Is Seidl's plan optimal for four electrons with a softened Coulomb repulsion?

On a continuous line, the unit cells from x = 0 to 8 have constant densities ρ = A 0.85, B 0.65, C 0.6, D 0.4, E 0.5, F 0.3, G 0.2, H 0.5. Pairs at distance d repel with w = 1/√(d² + 1). V is the least mean repulsion of any plan, a joint distribution of the 4 positions with density ρ.

Bounds on V are rounded outwards (lower ones down, upper ones up), and percentages come from the printed numbers. Numbers after “at least” are rounded down, and those after “within” up, as is the constant κ.

With ∫xρ = 13.25 and ∫x²ρ ≈ 66.433, the mean d² of a pair is at most (2/3)(66.433 − 175.563/4) ≈ 15.03, which would need a fixed centre of mass. As w is falling and convex in d², V ≥ 1.498.

The running totals of ρ are 0.85, 1.5, 2.1, 2.5, 3, 3.3, 3.5, 4. Seidl's plan puts particles where they reach t, t + 1, t + 2 and t + 3, for t uniform in (0, 1), moving linearly through
t | positions | repulsion, at the unrounded positions
0 | 0, 1.23, 2.83, 5 | 2.364
0.1 | 0.12, 1.38, 3, 5.33 | 2.301
0.3 | 0.35, 1.69, 3.5, 6 | 2.157
0.5 | 0.59, 2, 4, 7 | 1.973
0.85 | 1, 2.58, 4.7, 7.7 | 1.878
1 | 1.23, 2.83, 5, 8 | 1.857
Integrating over t gives V ≤ 2.04482. The plan would be optimal if w were convex in d, but w is concave below d ≈ 0.707. The tangent at d = 1.28 stays under w down to 0, and using it on that stretch makes w convex and gives V ≥ 2.04480. The two differ because neighbours come within 1.24.

A plan on cell centres becomes a continuous one, with the same distances, when all particles slide together across their cells. This one gives V ≤ 2.112:
probability | cells | d | repulsion, rounded
0.1 | ABCF | 1, 2, 5, 1, 4, 3 | 0.7071 + 0.4472 + 0.1961 + 0.7071 + 0.2425 + 0.3162 = 2.6162
0.2 | ABDF | 1, 3, 5, 2, 4, 2 | 0.7071 + 0.3162 + 0.1961 + 0.4472 + 0.2425 + 0.4472 = 2.3563
0.2 | ABDG | 1, 3, 6, 2, 5, 3 | 0.7071 + 0.3162 + 0.1644 + 0.4472 + 0.1961 + 0.3162 = 2.1472
0.35 | ACEH | 2, 4, 7, 2, 5, 3 | 0.4472 + 0.2425 + 0.1414 + 0.4472 + 0.1961 + 0.3162 = 1.7906
0.15 | BCEH | 1, 3, 6, 2, 5, 3 | 0.7071 + 0.3162 + 0.1644 + 0.4472 + 0.1961 + 0.3162 = 2.1472

For a lower bound, take any plan and round each coordinate up or down at random, independently and without bias, to a mesh of spacing h. That adds a variance of h²/6 on average, so if w″ ≤ κ the repulsion rises by at most κh²/6 for each pair, or κh² in all. Here w″ peaks at d² = 1.5, and κ = 0.203 suffices. Whatever the plan, each cell's weight goes equally to its ends, giving node occupations m. So for any potential u on the nodes, the rounded plan costs at least the mesh bound, Σmu + min(repulsion − Σu), minimized over all their configurations. For h = 1, with an optimal u rounded:
x = 0, 1, 2, 3, 4, 5, 6, 7, 8: m = 0.425, 0.75, 0.625, 0.5, 0.45, 0.4, 0.25, 0.35, 0.25; u = 0.566, 0.922, 0.969, 0.871, 0.669, 0.538, 0.329, 0.128, 0
Rounded down, Σmu is 2.6164 and the minimum is −0.5419, with particles at 0, 2, 4 and 6.

Finer meshes, with upper bounds from sliding plans across cells of side h (the best of which stands for V in gap/V), give
h | nodes | mesh bound | κh², rounded up | V ≥ | V ≤ | gap/V | time
1 | 9 | 2.074 | 0.203 | 1.871 | 2.112 | 12% | <0.01 s
1/2 | 17 | 2.045 | 0.051 | 1.994 | 2.065 | 3.5% | 0.01 s
1/4 | 33 | 2.0466 | 0.0127 | 2.0339 | 2.0487 | 0.72% | 0.04 s
1/8 | 65 | 2.0451 | 0.0032 | 2.0419 | 2.0459 | 0.20% | 0.5 s
1/16 | 129 | 2.04488 | 0.00080 | 2.04408 | 2.04512 | 0.051% | 7 s

The best of these bounds are 2.04480 ≤ V ≤ 2.04482, so Seidl's plan is within 0.00098%, but not proved optimal. Changing the range in w = 1/√(d² + s), and taking the better of the mesh h = 1/8 and the bounds from Seidl's plan:
s | V ≥ | V ≤ | Seidl's plan | which is
0.25 | 2.2102 | 2.2103 | 2.2103 | optimal, as the tangent at d = 0.64 leaves w unchanged at all its distances
2.25 | 1.85326 | 1.85409 | 1.85409 | within 0.045%, but not proved optimal
9 | 1.3732 | 1.3736 | 1.3781 | too high by at least 0.32%